Order of two Bloch levels at k = (0, 1, 0) in a base-centred orthorhombic lattice with space group Amm2

A particle in the infinite continuum has H = −∇² + V, with

V = −3 C₁ − 3 C₂ + 2 C₃
C₁ = cos y cos z
C₂ = cos x cos y cos z
C₃ = cos x cos y sin z

The coordinates are the phases bᵢ·r of the conventional cell's reciprocal basis, so ∇² = ∂x² + 1.5∂y² + 2∂z², with energies in units of ħ²b₁²/2m. Reciprocal vectors G = (h, j, l) have integer entries with j + l even, and |G|² = h² + 1.5j² + 2l².

At Bloch vector k = (0, 1, 0), sector A is even under (x, y, z) → (−x, y, z) and (−x, −y, z). Sector B is even under (−x, y, z), and odd under (x, −y, z). Bound their lowest levels, E_A and E_B, and Δ = E_B − E_A.

Bounds are rounded outwards (lower ones down, upper ones up). Percentages and bounds on Δ come from the printed numbers.

Term by term V ≥ −(3×1 + 3×1 + 2×1) = −8, and subdividing the cell proves V ≥ v = −6.33.

Sector A has symmetrized waves of kinetic energy 1.5, 2, 2, …, of which eleven are needed.

function | kinetic energy t | mean square
f₁ = cos y | 1.5 | 1/2
f₂ = cos z | 2 | 1/2
f₃ = cos x cos y | 2.5 | 1/4
f₄ = cos x cos z | 3 | 1/4
f₅ = cos x sin z | 3 | 1/4
f₆ = cos 2y cos z | 8 | 1/4
f₇ = cos x cos 2y cos z | 9 | 1/8
f₈ = cos x cos 2y sin z | 9 | 1/8
f₉ = cos y cos 2z | 9.5 | 1/4
f₁₀ = cos x cos y cos 2z | 10.5 | 1/8
f₁₁ = cos x cos y sin 2z | 10.5 | 1/8

C₁f₁ = (1/2) f₂ + (1/2) f₆
C₂f₁ = (1/2) f₄ + (1/2) f₇
C₃f₁ = (1/2) f₅ + (1/2) f₈
Vf₁ = −1.5 f₂ − 1.5 f₄ + f₅ − 1.5 f₆ − 1.5 f₇ + f₈
C₁f₂ = (1/2) f₁ + (1/2) f₉
C₂f₂ = (1/2) f₃ + (1/2) f₁₀
C₃f₂ = (1/2) f₁₁
Vf₂ = −1.5 f₁ − 1.5 f₃ − 1.5 f₉ − 1.5 f₁₀ + f₁₁

So f₁ has energy θ = 1.5, and squared couplings (after normalization) w₂ = 1.5² = 2.25, w₄ = 1.5²/2 = 1.125, w₅ = 1²/2 = 0.5, w₆ = 1.5²/2 = 1.125, w₇ = 1.5²/4 = 0.5625 and w₈ = 1²/4 = 0.25. Orthogonal to f₁ and f₂, H ≥ t + v ≥ 2 − 6.33 = −4.33. So E = −4.34 is a lower bound if the Schur complement of H − E on f₁ and f₂ is nonnegative. Each other function lowers that by at most the product of its couplings over t + v − E, which leaves 1/2 × [[a, b], [b, c]], with
a = 5.84 − 1.625/1.01 − 1.125/6.01 − 0.8125/7.01 ≥ 3.927
c = 6.34 − 1.125/0.51 − 1.125/7.51 − 0.8125/8.51 ≥ 3.888
b = −1.5
As a > 0 and ac ≥ b², E_A ≥ −4.34. From above, f₁ + u f₂ has energy (1.5 − 3 u + 2 u²)/(1 + u²), and u = 0.85 gives E_A ≤ 0.23.

Sector B starts at t = 1.5, 2.5, 5.5, …, of which 13 are needed.

function | t | mean square
g₁ = sin y | 1.5 | 1/2
g₂ = cos x sin y | 2.5 | 1/4
g₃ = sin 2y cos z | 8 | 1/4
g₄ = cos x sin 2y sin z | 9 | 1/8
g₅ = cos x sin 2y cos z | 9 | 1/8
g₆ = sin y cos 2z | 9.5 | 1/4
g₇ = cos x sin y sin 2z | 10.5 | 1/8
g₈ = cos x sin y cos 2z | 10.5 | 1/8
g₉ = sin 3y | 13.5 | 1/2
g₁₀ = cos x sin 3y | 14.5 | 1/4
g₁₁ = sin 3y cos 2z | 21.5 | 1/4
g₁₂ = cos x sin 3y sin 2z | 22.5 | 1/8
g₁₃ = cos x sin 3y cos 2z | 22.5 | 1/8

C₁g₁ = (1/2) g₃
C₂g₁ = (1/2) g₅
C₃g₁ = (1/2) g₄
Vg₁ = −1.5 g₃ + g₄ − 1.5 g₅
C₁g₃ = (1/4) g₁ + (1/4) g₆ + (1/4) g₉ + (1/4) g₁₁
C₂g₃ = (1/4) g₂ + (1/4) g₈ + (1/4) g₁₀ + (1/4) g₁₃
C₃g₃ = (1/4) g₇ + (1/4) g₁₂
Vg₃ = −0.75 g₁ − 0.75 g₂ − 0.75 g₆ + 0.5 g₇ − 0.75 g₈ − 0.75 g₉ − 0.75 g₁₀ − 0.75 g₁₁ + 0.5 g₁₂ − 0.75 g₁₃

Here θ = 1.5, and w₃ = 1.5²/2 = 1.125, w₄ = 1²/4 = 0.25 and w₅ = 1.5²/4 = 0.5625. Keeping g₁ and g₃, with E = −3.88 below 2.5 − 6.33:
a = 5.38 − 0.8125/6.55 ≥ 5.255
c = 5.94 − 0.28125/0.05 − 0.28125/7.05 − 0.203125/8.05 − 0.5625/11.05 − 0.28125/12.05 − 0.28125/19.05 − 0.203125/20.05 ≥ 0.15
b = −0.75
As a > 0 and ac ≥ b², E_B ≥ −3.88. From above, g₁ + u g₃ has energy (1.5 − 1.5 u + 4 u²)/(1 + 0.5 u²), and u = 0.22 gives E_B ≤ 1.34.

So far −4.11 ≤ Δ ≤ 5.68, which leaves the order open. Now let P project on a sector's n functions of least kinetic energy, listed above or not. Ritz's upper bound ignores the rest. Schur's lower bound keeps the couplings to them, but lowers V to −6.33 among them. Aronszajn's lowers W = V + 6.33 ≥ 0 to WP(PWP)⁻¹PW, and also bounds the second level, which Temple's inequality needs.

sector | n | Ritz (upper) | Schur | Aronszajn | Temple | (upper − best lower)/splitting | time
A | 1 | 1.50 | −4.79 | −4.36 | no bound | 270% | 5 ms
A | 3 | 0.23 | −4.14 | −3.86 | no bound | 188% | 4 ms
A | 7 | −0.54 | −1.67 | −1.37 | −20.86 | 38% | 5 ms
A | 18 | −0.979 | −1.045 | −1.036 | −1.237 | 2.6% | 6 ms
A | 40 | −1.0156 | −1.0208 | −1.0205 | −1.0586 | 0.23% | 9 ms
A | 91 | −1.019697 | −1.019711 | −1.019711 | −1.019931 | 0.00065% | 21 ms
B | 1 | 1.50 | −3.84 | −3.84 | no bound | 246% | 3 ms
B | 3 | 1.50 | 0.04 | 0.27 | no bound | 57% | 4 ms
B | 7 | 1.184 | 1.097 | 1.116 | 0.796 | 3.1% | 4 ms
B | 17 | 1.164 | 1.141 | 1.144 | 0.969 | 0.92% | 5 ms
B | 39 | 1.15115 | 1.15062 | 1.15066 | 1.14131 | 0.023% | 8 ms
B | 90 | 1.1507540 | 1.1507511 | 1.1507511 | 1.1506491 | 0.00013% | 21 ms

Hence 2.1704481 ≤ Δ ≤ 2.1704650, and A is lower. Among all the levels at this k (uncertified), E_A is band 1 and E_B is band 3.

First-order perturbation theory gives Δ = 0, missing the splitting. Second order gives 1.5 − 2.25/0.5 − 1.625/1.5 − 1.125/6.5 − 0.8125/7.5 ≈ −4.365 for A, which is provably too low, by about 154% of |Δ|. For B it gives 1.5 − 1.125/6.5 − 0.8125/7.5 ≈ 1.219, which is provably too high, by about 3.1% of |Δ|.

Against E_B ≈ 1.1508, at n = 7 the Ritz value, 1.1839, is 0.0331 too high and the Schur bound, 1.0972, is 0.0536 too low. The omitted part of the state has mean kinetic energy 13 and mean potential −0.9 (uncertified), where the bound assumes −6.33. Giving every omitted function the least of their kinetic energies, 9.5, makes the Schur bound 0.8952, which multiplies its error by 4.8. Using the floor −8 instead makes the Schur bound 0.9383, which multiplies its error by 4.0.